A nuclear rotor with two frozen quasiparticles at spin 11: bounds from sums of squares

A rigid core with rotational constants a_k = 1, 4, 4 carries a fixed angular momentum j = (11/2, 0, 11/2). Its energy is Σ a_k (S_k − j_k)², less the constant 151.25. On the 23 states of S = 11, with [S_x, S_y] = iS_z,
H = S_x² + 4 S_y² + 4 S_z² − 11 S_x − 44 S_z.
Bound the lowest eigenvalue E.

Bounds are rounded outwards (lower ones down, upper ones up). Gaps and percentages come from the printed numbers, unless stated otherwise.

A coherent state along the unit vector n has ⟨S_x²⟩ = 115.5 n_x² + 5.5, so ⟨H⟩ = 115.5 n_x² + 462 n_y² + 462 n_z² − 121 n_x − 484 n_z + 49.5. At n = (√0.668224, 0, 0.576), E ≤ −97.735. At the unrounded minimum the curvatures of ⟨H⟩/S are 55.58 and 76.45, so harmonic fluctuations would lower its −97.7351 by (√76.45 − √55.58)²/4, to −98.1501 (uncertified). With m the projection on the unrounded best n, the states m = 10 and 9 lie 66.0 and 129 above m = 11, and |⟨11|H|9⟩| ≈ 7.55. Mixing m ≥ 9 gives E ≤ −98.1799, m ≥ 7 gives E ≤ −98.1975 and m ≥ 3 gives E ≤ −98.1985.

Berezin–Lieb. H is an integral over coherent-state projectors, which resolve the identity, of a function found by S_x → 12 n_x and S_x² → 12·12.5 n_x² − 6. So E is at least that function's minimum on the sphere. The function is 150 n_x² + 600 n_y² + 600 n_z² − 132 n_x − 528 n_z − 54. Adding −73.5 (n² − 1) and completing squares, E ≥ −54 + 73.5 − 66²/76.5 − 264²/526.5 ≥ −169.818.

Real squares. Adding −0.43 times the Casimir S_x² + S_y² + S_z² = 132 gives H − 56.76 = 0.57 S_x² + 3.57 S_y² + 3.57 S_z² − 11 S_x − 44 S_z. Completing each square, E ≥ 56.76 − 5.5²/0.57 − 22²/3.57 ≥ −131.885. Equality would need the sharp values S_x ≈ 9.65, S_y = 0 and S_z ≈ 6.16, against ΔS_y ΔS_z ≥ |⟨S_x⟩|/2 ≈ 4.825.

Complex squares are positive too, and bring in the commutators:
A = 0.429 S_x + 0.295 iS_y − 3.837, A†A = 0.184041 S_x² + 0.087025 S_y² − 3.292146 S_x − 0.126555 S_z + 14.722569,
B = 3.429 S_z − 3.326 iS_y − 21.8525, B†B = 11.062276 S_y² + 11.758041 S_z² − 11.404854 S_x − 149.864445 S_z + 477.53175625.
With −0.571 times the Casimir,
H − 75.372 = 0.429 S_x² + 3.429 S_y² + 3.429 S_z² − 11 S_x − 44 S_z = A†A/0.429 + B†B/3.429 + r S_y² − 3.837²/0.429 − 21.8525²/3.429,
where r = 3.429 − 0.295²/0.429 − 3.326²/3.429 ≈ 5.1×10⁻⁵ > 0. So E ≥ 75.372 − 3.837²/0.429 − 21.8525²/3.429 ≥ −98.210.

Diagonalization gives E ≤ −98.198586, which is about 0.463 below the best coherent state's −97.7351. Gaps are shares of that 0.463. The ground state's unrounded moments give ⟨A†A/0.429⟩ ≈ 0.0091, ⟨B†B/3.429⟩ ≈ 0.0011 and ⟨r S_y²⟩ ≈ 0.00023. The harmonic estimate is too high by 10%. The best sums of squares of polynomials of degree d in the spin give these bounds, beside the (uncertified) moments of their dual solutions. Each row has its own certificate, which isn't printed, so d = 1 can beat the rounded squares above.
d | operators | E ≥ | gap | ⟨S_x²⟩ | ⟨S_y²⟩ | ⟨S_z²⟩ | ⟨S_x⟩ | ⟨S_z⟩ | time
1 | 4 | −98.208717 | 2.2% | 82.42 | 4.62 | 44.97 | 8.96 | 6.37 | 20 ms
2 | 9 | −98.198590 | 0.00086% | 82.43 | 4.64 | 44.93 | 8.96 | 6.37 | 70 ms
exact | – | −98.198587 | – | 82.43 | 4.64 | 44.93 | 8.96 | 6.37 | –

For other spins, with the linear terms multiplied by S/11, the energy, that scale and each method's gap are below. The row S = 11 uses the figures above, and the others unrounded ones.
S | E ≤ | scale | Berezin–Lieb | real squares | d = 1 | d = 2
5/2 | 1.354 | 0.234 | 7862% | 3089% | 353% | 0.078%
11/2 | −15.141 | 0.290 | 12839% | 5721% | 4.0% | 0.032%
11 | −98.198 | 0.463 | 15469% | 7276% | 2.2% | 0.00086%
22 | −469.038 | 0.834 | 16815% | 8130% | 1.1% | ≤0.01%
44 | −2029.497 | 1.59 | 17508% | 8585% | 0.58% | ≤0.01%